How much charge puts LiHe⁴⁺'s 1sσ level at −8?

An electron in ℝ³ has H = −½Δ − λ(3/r_A + 2/r_B) in atomic units, with A and B fixed 0.25 apart. 1sσ is the lowest level with axial angular momentum 0. We enclose the coupling λ at which its energy is −8.

Bounds are rounded outwards (lower ones down, upper ones up), and the denominator ⟨P·WP⟩ is rounded down. Gaps come from the printed bounds.

Put ξ = (r_A+r_B)/0.25, η = (r_B−r_A)/0.25 and ψ = e^(−0.5ξ)P(ξ,η). Times 2r_Ar_B, the equation becomes LP = λWP, with W = 1.25ξ + 0.25η ≥ 1 and
LP = −(ξ²−1)(P_ξξ − P_ξ) − 2ξ(P_ξ − 0.5P) − (1−η²)(P_ηη − 0.25P) + 2ηP_η.
L is symmetric for the weight e^(−ξ), under which ξ and η are independent, with ⟨ξ⟩ = 2, ⟨ξ²⟩ = 5, ⟨ξ³⟩ = 16, ⟨ξ⁴⟩ = 65, ⟨η²⟩ = 1/3, ⟨η⁴⟩ = 1/5, ⟨η⁶⟩ = 1/7 and ⟨η⁸⟩ = 1/9.

λ is the lowest eigenvalue of this problem, and Temple's bound needs a floor ρ under the second. The values of 1/λ are the eigenvalues of the attraction relative to −½Δ + 8. For one charge Z they are (1/4)Z times 1 (once), 1/2, 1/3, …, from hydrogen's levels at m = 0. By Weyl's inequality, the sum's second is at most A's second plus B's first. So 1/λ₂ ≤ (3/4)(1/2) + (1/2)(1), and ρ = 8/7 will do. Adding the two top ones already gives λ ≥ 4/5.

L acts as
L(1) = 0.25 + ξ − 0.25η²,
L(η) = 2.25η + ξη − 0.25η³,
L(η²) = −2 + 6.25η² + ξη² − 0.25η⁴,
L(ξ) = −1 − 1.75ξ + 2ξ² − 0.25ξη²,
so P = 54 + ξ + 6η + 3η² has LP = 6.5 + 52.25ξ + 13.5η + 2ξ² + 6ξη + 5.25η² + 2.75ξη² − 1.5η³ − 0.75η⁴ and WP = 67.5ξ + 13.5η + 1.25ξ² + 7.75ξη + 1.5η² + 3.75ξη² + 0.75η³.
Then ⟨P·LP⟩/⟨P·WP⟩ ≈ 7209.762/8359.800, the mean, is between 0.86243 and 0.86244, so λ ≤ 0.86244. The residual f = LP − 0.86WP is
6.5 − 5.8ξ + 1.89η + 0.925ξ² − 0.665ξη + 3.96η² − 0.475ξη² − 2.145η³ − 0.75η⁴.
Averaged over η, f² is about 60.037 − 91.948ξ + 49.859ξ² − 11.023ξ³ + 0.85563ξ⁴, and its exact coefficients give ⟨f²⟩ ≤ 4.69. The variance is at most ⟨f²/W⟩/⟨P·WP⟩, and W ≥ 1 puts that under 4.69/(1×8359.800) ≤ 0.000562. Temple's bound, mean − variance/(ρ − mean), is λ ≥ 0.86243 − 0.000562/(8/7 − 0.86244) ≥ 0.8604.

Goerisch's device recovers what W ≥ 1 wastes: for any polynomial w, ⟨f²/W⟩ ≤ 2⟨fw⟩ − ⟨Ww²⟩ + ⟨(f−Ww)²⟩/1. From 4.69 at w = 0, the best w of degrees (0,1) in ξ and η gives 4.51 (λ ≥ 0.86050), (1,2) gives 3.54 (λ ≥ 0.86091), (1,4) gives 3.48 (λ ≥ 0.86094), (2,6) gives 2.36 (λ ≥ 0.86142) and (4,8) gives 1.87 (λ ≥ 0.86163).

At w = 0, dropping any term but the 54 from 54 + ξ + 6η + 3η² leaves [0.839, 0.866] without 6η, [0.851, 0.863] without 3η² and [0.8545, 0.8631] without ξ.

Lehmann's method maximizes Temple's bound over all P of given degrees in ξ and η, still with ρ = 8/7. The small w has the same degrees as P, and the large w, which the gap refers to, one more in ξ and two more in η. Each row raises whichever degree turns out to help more.
degrees | λ ≥ (small w) | λ ≥ (large w) | λ ≤ | gap/λ | time
(0,0) | 0.829 | 0.847 | 0.867 | 2.3% | 2 ms
(0,1) | 0.8478 | 0.8549 | 0.8635 | 1.0% | 3 ms
(0,2) | 0.8567 | 0.8593 | 0.8631 | 0.44% | 4 ms
(1,2) | 0.86123 | 0.86168 | 0.86240 | 0.083% | 10 ms
(2,2) | 0.86201 | 0.86214 | 0.86235 | 0.024% | 20 ms
(3,2) | 0.862207 | 0.862261 | 0.862338 | 0.0089% | 40 ms
(4,2) | 0.862262 | 0.862295 | 0.862336 | 0.0048% | 50 ms
(4,3) | 0.862305 | 0.862315 | 0.862335 | 0.0023% | 90 ms
(5,3) | 0.8623229 | 0.8623269 | 0.8623345 | 0.00088% | 0.1 s

By scaling, charges 3 and 2 at the distance 0.25λ have the energy (−8)/λ². By the virial theorem, distance times energy falls as they part, so LiHe⁴⁺ at 0.25 has 1sσ below (−8)/0.862335 ≤ −9.277.